Barta bounds for the 4fπ level of FeH²⁶⁺ at R = 0.25

An electron in ℝ³ has H = −½Δ − 26/r_A − 1/r_B in atomic units, with A and B fixed 0.25 apart. With ξ = (r_A+r_B)/0.25 and η = (r_B−r_A)/0.25, 4fπ is ρe^(iφ)f(ξ)g(η), in cylindrical ρ and φ, where f has no node and g has 2 nodes. We enclose its energy E without any integral.

Bounds are rounded outwards (lower ones down, upper ones up). Gaps come from the printed bounds.

For E = −32p², 2r_Ar_B(H−E) acts on fg as the sum of
X = −(ξ²−1)∂² − 4ξ∂ + p²(ξ²−1) − 6.75ξ and Y = −(1−η²)∂² + 4η∂ + p²(1−η²) − 6.25η.
X's lowest eigenvalue α and Y's third β grow with p and cancel at 4fπ, so α + β ≥ 0 at some p proves E ≥ −32p². Barta's inequality, applied between the nodes, keeps them within the ranges of Xf/f and Yg/g for trial functions with the right numbers of nodes. These ratios have poles unless Xf and Yg vanish at the nodes.

From below, take p = 0.848, t = (ξ−1)/(ξ+1) in [0,1), and f = (ξ+1)^(1.98) e^(−0.848ξ)h(t). Then Xf/f has the term (1.696×3.98 − 6.75)ξ ≥ 0.00008, and the rest is −7.3181 − 5.9004t − [t(1−t)²h″ + (2 − 1.432t − 3.96t²)h′]/h. Put h = exp(∫v dt) with v = 0.934. That makes the rest
−9.1861 − 5.4353t + 5.4434t² − 0.8724t³,
whose turning and end values are −9.1861 at t = 0, −10.6776 at 0.58 and −10.0504 at 1. Adding the ξ term's 0.00008, α ≥ −10.678.
Put g = (η+0.207)(η−0.618)exp(∫v dη) with v = ℓ + (η+0.207)(η−0.618)(−0.002), where ℓ ≈ 0.7816 + 0.0098η has the least degree that makes Yg vanish at −0.207 and 0.618. Then Yg/g = 0.7191 − 6.25η − 0.7191η² − (1−η²)(0.6219 + 0.0125η − 0.0030η² − (4×10⁻⁵)η³ + (4×10⁻⁶)η⁴) + 4η(0.7819 + 0.0106η − 0.002η²) − (−10.6101 − 3.1424η − 0.0407η² + 0.008η³), the last bracket coming from differentiating the factor (η+0.207)(η−0.618). That is
10.7073 + 0.0074η − 0.0113η² − 0.0034η³ − 0.0030η⁴ − (4×10⁻⁵)η⁵ + (4×10⁻⁶)η⁶,
whose turning and end values are 10.6892 at η = −1, 10.7084 at 0.28 and 10.6969 at 1. So β ≥ 10.689, α + β ≥ 0.011, and E ≥ −32(0.848)² ≥ −23.02. Here and below, coefficients are shown rounded, but each step and value uses the exact ones.

From above, take p = 0.78, and f = (ξ+1)^(2.32) e^(−0.78ξ)h(t). Then Xf/f has the term (1.56×4.32 − 6.75)ξ ≤ −0.0108, and the rest is −8.259 − 7.702t − [t(1−t)²h″ + (2 − 0.48t − 4.64t²)h′]/h. Put h = exp(∫v dt) with v = 1.5. That makes the rest
−11.259 − 9.232t + 11.46t² − 2.25t³,
whose turning and end values are −11.259 at t = 0, −13.301 at 0.47 and −11.282 at 1. Adding the ξ term's −0.0108, α ≤ −11.27.
Put g = (η+0.21)(η−0.62)exp(∫v dη) with v ≈ 0.777 + 0.053η, which makes Yg vanish at −0.21 and 0.62. Then Yg/g = 0.608 − 6.25η − 0.608η² − (1−η²)(0.656 + 0.082η + 0.003η²) + 4η(0.777 + 0.053η) − (−10.470 − 3.150η − 0.212η²)
= 10.422 − 0.076η + 0.469η² + 0.082η³ + 0.003η⁴,
whose turning and end values are 10.888 at η = −1, 10.419 at 0.08 and 10.901 at 1. So β ≤ 10.91, α + β ≤ −0.36, and E ≤ −32(0.78)² ≤ −19.4.

At p = 0.848, α's floor −10.678 becomes −13.22 without the coefficient 0.934. At p = 0.848, β's floor 10.689 becomes 9.39 with the node −0.207 at −0.257, 8.47 with the node −0.207 at −0.157, 6.81 with the node 0.618 at 0.568, 8.21 with the node 0.618 at 0.668 and 10.678 without the coefficient −0.002. Without (ξ+1)^(1.98), Xf/f would fall like −3.358ξ and give no bound.

Tuning p, the nodes and the polynomials in the two exponents, of the listed degrees in t and η, gives these bounds on E. It starts from a fit to the finite-difference results below. The slack is how far the floors lie under α and β at the true p.
degrees | lower | upper | gap/(−E) | slack under α, β | time
0, 2 | −27.4 | −13.4 | 61% | 3, 0.005 | 60 ms
0, 3 | −27.3 | −13.4 | 61% | 3, 0.0004 | 60 ms
1, 4 | −23.0 | −20.6 | 10% | 0.07, 2×10⁻⁵ | 0.1 s
1, 5 | −23.0 | −20.6 | 10% | 0.07, 1×10⁻⁶ | 0.1 s
2, 6 | −22.90 | −22.78 | 0.52% | 0.02, <10⁻⁶ | 80 ms
3, 8 | −22.866 | −22.841 | 0.11% | 0.002, <10⁻⁶ | 0.1 s
4, 10 | −22.8635 | −22.8612 | 0.010% | 0.0005, <10⁻⁶ | 0.2 s

Finite differences, uncertified, give E ≈ −22.8626 and α = −β ≈ −10.70, with g vanishing at η ≈ −0.207 and 0.618.